Hydrogen in a hard sphere with a field gradient

In atomic units and without spin, H = ½p² − 1/r − 0.02(2z² − x² − y²) in the continuum ball r < 4, with ψ = 0 at its wall. Enclose E, the lowest level with L_z = 0 and even parity in z. Levels are counted within that sector.

Bounds are rounded outwards (lower ones and floors down, upper ones up). Gaps come from the printed numbers.

Split off U = −0.02(2z² − x² − y²), which is at least −0.64 in the ball. The rest separates, and local energies bound its first levels:
level | orbital | at least | with U = −0.64
1 | 1s | −0.4833 | −1.1233
2 | 2s | 0.4202 | −0.2198
3 | 3d | 0.6213 | −0.0187
4 | 5g | 1.7299 | 1.0899

Try f = (4 − r)Y(0, 0), where Y(ℓ, m) are normalized spherical harmonics with Condon–Shortley signs.
  (2z² − x² − y²)Y(0, 0) = r²[(2√5/5)Y(2, 0)], and ⟨r²⟩ = 32/7.
With ⟨½p²⟩ = 5/16 and ⟨1/r⟩ = 5/8, E ≤ 0.3125 − 0.625 ≤ −0.3125, and the variance is 0.1855. Temple's bound E ≥ ⟨H⟩ − variance/(ρ − ⟨H⟩) needs a floor ρ under level 2 but above ⟨H⟩, and −0.2198 is one.

To raise it, replace U by sU − 0.64(1 − s), so that every level rises with s. A floor ρ for one level then stays valid at larger s. There, each negative root of (H − ρ)v = μ(H − ρ)²v in a basis gives a floor ρ + 1/μ for one of the levels below (Lehmann). With 56 polynomials, and each s chosen beforehand from their Ritz values:
s | floor used | new floors, from level 1 | seconds, given the matrices
1 | 1.0899 for level 4 | −0.4865, 0.3557, 0.5970 | 0.003
With ρ = 0.3557 as the floor for level 2, the single function f gives about −0.31250 − 0.1855/0.6682, so E ≥ −0.60. Four orthogonal functions, each normalized, do better:
function | row of H | row of H² | coefficient
(4 − r)Y(0, 0) | −0.313, 0.331, −0.099, 0 | 0.2832, 0.0103, −0.0649, −0.0681 | 15
(4 − r)(r − 2)Y(0, 0) | 0.331, 0.438, −0.105, −0.072 | 0.0103, 0.9458, −0.2165, −0.3451 | −1
r²(4 − r)Y(2, 0) | −0.099, −0.105, 0.657, 0.464 | −0.0649, −0.2165, 1.0099, 2.9206 | 4
r²(4 − r)(r − 14/5)Y(2, 0) | 0, −0.072, 0.464, 2.471 | −0.0681, −0.3451, 2.9206, 12.8568 | −1
That mixture has ⟨H⟩ ≈ −81.83/243 ≈ −0.337, ⟨H²⟩ ≈ 65.304/243 ≈ 0.2687 and variance 0.155, so −0.57 ≤ E ≤ −0.33.

Lehmann's lower bound is Temple's for the best mixture. Here it and Ritz's upper bound use polynomials in r, x, y and z that vanish at the wall, and Δ ≈ 0.842 is the distance to level 2.
degree | functions | Lehmann from −0.2198 | Lehmann from 0.3557 | Ritz | gap/Δ | seconds, given the matrices
1 | 1 | −2.4 | −0.60 | −0.31 | 0.34 | 0.003
2 | 2 | −1.10 | −0.58 | −0.43 | 0.18 | 0.003
3 | 4 | −0.69 | −0.535 | −0.480 | 0.065 | 0.003
4 | 6 | −0.506 | −0.4904 | −0.4860 | 0.0052 | 0.003
5 | 9 | −0.4876 | −0.48673 | −0.48640 | 3.9e-4 | 0.003
7 | 16 | −0.4864238 | −0.48642242 | −0.48642188 | 6.4e-7 | 0.003

The best function has ⟨2z² − x² − y²⟩ ≈ 0.332 (f has 0), and its largest weights are 0.99689 on Y(0, 0), 0.00310 on Y(2, 0) and 8.3e-6 on Y(4, 0) (uncertified).

Scaling the applied field:
factor | steps in s | level 2's floor before | after | lower | upper
0.1 | 0 | 0.3562 | 0.3562 | −0.483295 | −0.483294
0.3 | 1 | 0.2282 | 0.4055 | −0.483533 | −0.483531
0.7 | 1 | −0.0278 | 0.3880 | −0.484768 | −0.484767
1 | 1 | −0.2198 | 0.3557 | −0.486423 | −0.486421
1.3 | 1 | −0.4118 | 0.3162 | −0.488783 | −0.488781